Anticommutation bounds for the Kitaev–Γ model on an 8-site fragment of the square lattice

With Pauli matrices X, Y, Z on 8 sites, H is the sum of
3XᵢXⱼ − YᵢZⱼ − ZᵢYⱼ on i–j = 1–2, 3–6, 5–8
3YᵢYⱼ − XᵢZⱼ − ZᵢXⱼ on i–j = 2–3, 4–7, 5–6
3ZᵢZⱼ − XᵢYⱼ − YᵢXⱼ on i–j = 2–5, 3–4, 6–7
Bound its lowest eigenvalue E₀.

Bounds, including those on the stars' eigenvalues, are rounded outwards (lower ones down, upper ones up). Percentages come from the printed bounds.

The 27 terms alone give E₀ ≥ −9×3 − 18×1 = −45. If strings P anticommute in pairs, (Σ cP)² = Σ c². Split H into such groups, and add up their minima:
  3X₁X₂ − Z₂X₃ − Y₂X₅ ≥ −√11
  −Y₁Z₂ − X₂Y₅ ≥ −√2
  −Z₁Y₂ ≥ −1
  3X₃X₆ + 3Y₂Y₃ + 3Z₃Z₄ ≥ −√27
  −Y₃Z₆ − X₂Z₃ − X₃Y₄ ≥ −√3
  −Z₃Y₆ − X₅Z₆ − X₆Y₇ ≥ −√3
  3X₅X₈ + 3Y₅Y₆ + 3Z₂Z₅ ≥ −√27
  −Y₅Z₈ − Z₅X₆ ≥ −√2
  −Z₅Y₈ ≥ −1
  3Y₄Y₇ + 3Z₆Z₇ ≥ −√18
  −X₄Z₇ − Y₆X₇ ≥ −√2
  −Z₄X₇ − Y₃X₄ ≥ −√2
So E₀ ≥ −√11 − 4×√2 − 2×1 − 2×√27 − 2×√3 − √18 ≥ −29.073.

Halving some terms between two groups does better:
  3X₁X₂ + 1.5Y₂Y₃ + 1.5Z₂Z₅ ≥ −√13.5
  −Y₁Z₂ − 0.5X₂Z₃ − 0.5Y₂X₅ ≥ −√1.5
  −Z₁Y₂ − 0.5Z₂X₃ − 0.5X₂Y₅ ≥ −√1.5
  1.5X₃X₆ + 1.5Y₂Y₃ + 1.5Z₃Z₄ ≥ −√6.75
  1.5X₃X₆ + 1.5Y₅Y₆ + 1.5Z₆Z₇ ≥ −√6.75
  −0.5Y₃Z₆ − 0.5X₂Z₃ − 0.5X₃Y₄ ≥ −√0.75
  −0.5Y₃Z₆ − 0.5Z₅X₆ − 0.5Y₆X₇ ≥ −√0.75
  −0.5Z₃Y₆ − 0.5Z₂X₃ − 0.5Y₃X₄ ≥ −√0.75
  −0.5Z₃Y₆ − 0.5X₅Z₆ − 0.5X₆Y₇ ≥ −√0.75
  3X₅X₈ + 1.5Y₅Y₆ + 1.5Z₂Z₅ ≥ −√13.5
  −Y₅Z₈ − 0.5Z₅X₆ − 0.5Y₂X₅ ≥ −√1.5
  −Z₅Y₈ − 0.5X₅Z₆ − 0.5X₂Y₅ ≥ −√1.5
  1.5Y₄Y₇ + 1.5Z₃Z₄ ≥ −√4.5
  1.5Y₄Y₇ + 1.5Z₆Z₇ ≥ −√4.5
  −0.5X₄Z₇ − 0.5X₃Y₄ ≥ −√0.5
  −0.5X₄Z₇ − 0.5Y₆X₇ ≥ −√0.5
  −0.5Z₄X₇ − 0.5Y₃X₄ ≥ −√0.5
  −0.5Z₄X₇ − 0.5X₆Y₇ ≥ −√0.5
So E₀ ≥ −2×√13.5 − 4×√1.5 − 2×√6.75 − 4×√0.75 − 2×√4.5 − 4×√0.5 ≥ −27.979.

Or split H into stars, each with half of each of one site's bonds. Their lowest eigenvalues are at least −1.501 for {1,8}, −3.062 for {2,3,5,6} and −2.373 for {4,7}, so E₀ ≥ −19.996.

From above, take a stabilizer state with Y₁Z₂ = Z₅Y₈ = Z₂X₃ = Z₅X₆ = X₃Y₄ = +1 and X₃X₆ = Y₄Y₇ = −1. Then Z₂Z₅ = X₃X₆·Z₂X₃·Z₅X₆ = −1 and X₆Y₇ = X₃X₆·Y₄Y₇·X₃Y₄ = +1. The other 18 terms average 0, as each anticommutes with one of these (X₁X₂ with Z₂X₃, Z₁Y₂ with Z₂X₃, Y₃Z₆ with Z₂X₃, Z₃Y₆ with Z₂X₃, X₅X₈ with Z₅X₆, Y₅Z₈ with Z₅X₆, Y₂Y₃ with Y₁Z₂, X₂Z₃ with Y₁Z₂, …). So E₀ ≤ −3×3 − 6×1 = −15.

Diagonalization certifies −17.77079 ≤ E₀ ≤ −17.77078. Relative to that upper bound, the groups are 57% off, the stars 13% and the stabilizer state 16%. A moment bound minimizes ⟨H⟩ requiring only ⟨O†O⟩ ≥ 0, for O in the span of 1 and:
  the 24 single Paulis (44 moments after symmetry): E₀ ≥ −41.074, 131% off
  the 27 terms, knowing only which anticommute (Lovász): E₀ ≥ −27.856, 57% off
  the terms, with their true products (131 moments): E₀ ≥ −19.110, 7.5% off
  + all strings on a site or bond (264 moments, 0.1 s): E₀ ≥ −18.260, 2.8% off
  + products of touching terms (907 moments, 2 s): E₀ ≥ −17.77176, 0.0055% off
  + products of any two terms (1946 moments, 30 s): E₀ ≥ −17.77079, <0.001% off

Uncertified means of each type of term:
term | Lovász | last relaxation | a ground state
XX | −0.721 | −0.729 | −0.729
YZ | 0.721 | 0.080 | 0.080
ZY | 0.721 | 0.080 | 0.080
YY | −0.565 | −0.438 | −0.438
XZ | 0.565 | 0.065 | 0.065
ZX | 0.565 | 0.268 | 0.268
ZZ | −0.571 | −0.537 | −0.537
XY | 0.571 | 0.611 | 0.611
YX | 0.571 | −0.293 | −0.293